Delsarte–Yudin and Cohn–Woo three-point bounds for 51 axes on ℝP⁸ with the image-screened repulsion 1/r − 1/√(r² + 1)

N = 51 undirected axes in ℝ⁹ act as classical particles. Two at an angle θ have the distance r = sin θ. The energy E sums 1/r − 1/√(r² + 1) over all 1275 pairs, and E₀ is its minimum.

Bounds are rounded outwards (lower ones down, upper ones up). The percentages that pairs and triples leave or close come from the printed bounds.

Write 1/r − 1/√(r² + 1) as f(t), with t = cos²θ. The zonal polynomials of ℝP⁸ are P₁ = (9t − 1)/8, P₂ = (143t² − 66t + 3)/80, P₃ = (221t³ − 195t² + 39t − 1)/64, P₄ = (969t⁴ − 1292t³ + 510t² − 60t + 1)/128, … By the addition theorem, each structure factor S_k = 1 + (2/51) Σ_pairs P_k(t) is a sum of squares. For h = Σ c_k P_k,
E = 1300.5 c₀ − 25.5 h(1) + Σ_pairs (f − h) + 25.5 Σ_(k≥1) c_k S_k,
so E₀ ≥ 1300.5 c₀ − 25.5 h(1) if h ≤ f and c₁, c₂, … ≥ 0.

Where should h touch f? The uniform moments are ⟨t^j⟩ = 1/9, 1/33, 5/429, … If S₁ to S_m vanished, a particle's 50 partners would have Σ t^j = 51⟨t^j⟩ − 1 = 14/3, 6/11, −58/143, … up to j = m. Rule m, the Gauss or Radau quadrature for these sums, puts w partners at each root t of a polynomial. As f's derivatives are nonnegative, its Hermite interpolant there is an h ≤ f. Each has c_k ≥ 0, and proves E₀ ≥ 25.5 Σ w f. The last column is the rule's own 1 + Σ w P_(m+1)(t), which no real configuration can make negative. All entries are calculated from the unrounded t and w.
m | polynomial | t (w) | f(t) | lower bound | S_(m+1)
1 | 75t − 7 | 0.093 (50) | 0.3260 | 415.65 | −0.20
2 | t(77t − 9) | 0 (10.07), 0.117 (39.93) | 0.2929, 0.3354 | 416.715 | 1.6
At m = 3, 143t² + 594t − 57 has a root outside (0, 1). Rule 2 has S₄ = 0.79, S₅ = 0.98, S₆ = 1.1, S₇ = 0.90, S₈ = 1.1, and nothing negative up to k = 14, so by duality those degrees add nothing.

For an explicit h of degree 2, round the nodes to 0, 0.1, 0.1 (doubled where h is tangent). Calculated unrounded and shown to 6 decimals, f's divided differences are
order 0: 0.292893, 0.328616, 0.328616
order 1: 0.357231, 0.394692
order 2: 0.374613
h = 0.292893 + 0.357231t + 0.374613t(t − 0.1)
= 0.292893 + 0.31977t + 0.374613t²
= 0.339775 + 0.437927 P₁ + 0.209574 P₂.
Here f − h = t(t − 0.1)² f⁽³⁾(ξ)/6 ≥ 0, h(1) = 0.987276 and E₀ ≥ 416.70.

Could real particles follow rule 2? Call its shells A, B. The polynomials ℓ_a = Σ ℓ_ak P_k that are 1 on shell a and 0 on the others are 0.0494 − 7.6049 P₁, 0.9506 + 7.6049 P₁. Sums of their products would be uniform averages, so a pair in shell c, at t, would carry 51 Σ ℓ_ak ℓ_bk P_k(t)/n_k − ℓ_a(1)δ_bc − ℓ_b(1)δ_ac triangles with the other sides a and b, where n_k = 1, 44 counts harmonics. The table uses the unrounded t and ℓ.
ab on c | Gram determinant (best signs) | count
AA on A | 1 | 6.856
AB on A | 0.883 | 2.218
BB on A | 0.766 | 37.708
AA on B | 0.883 | 0.56
AB on B | 0.766 | 9.514
BB on B | 0.729 | 29.412
The counts aren't all integers.

For three distinct particles x, y, z let u = x·y, v = x·z, p = y·z − uv and q = (1 − u²)(1 − v²). The zonal polynomials of the azimuths about x become Q₀ = 1, Q₁ = p, Q₂ = (8p² − q)/7, Q₃ = (10p³ − 3pq)/7, Q₄ = (40p⁴ − 20p²q + q²)/21, Q₅ = (56p⁵ − 40p³q + 5pq²)/21, … Averaged over triples, for i, j of the parity of k, M_k[i, j] = 49⟨u^i v^j Q_k⟩ + ⟨u^(i+j) (1 − u²)^k⟩ is positive semidefinite, by the same addition theorem, and the Gram determinant requires q ≥ p². A semidefinite program adds this up to total degree D, and interval arithmetic verifies its bound.
D | moments | nearest shells t (w) with w > 0.06, uncertified | lower bound | seconds
8 | 14 | 0 (10.1), 0.12 (39.9) | no gain | 0.1
12 | 33 | 0 (10.1), 0.12 (39.9) | no gain | 0.2
16 | 63 | 0 (10.1), 0.12 (39.9) | no gain | 0.9
20 | 107 | 0 (10.1), 0.12 (39.9) | no gain | 4.2

The best of 1000 numerical descents has, numerically, 7 kinds of site, with t from 0 to 0.186. Its verified energy gives 416.715 ≤ E₀ ≤ 416.928. Random positions average 439.39, so the correlation energy (the amount that the upper bound saves) is 22.46. Pairs alone leave 0.95% of the correlation energy. Triples close 0% of that at D = 8, 0% at D = 12, 0% at D = 16 and 0% at D = 20, leaving 0.95%.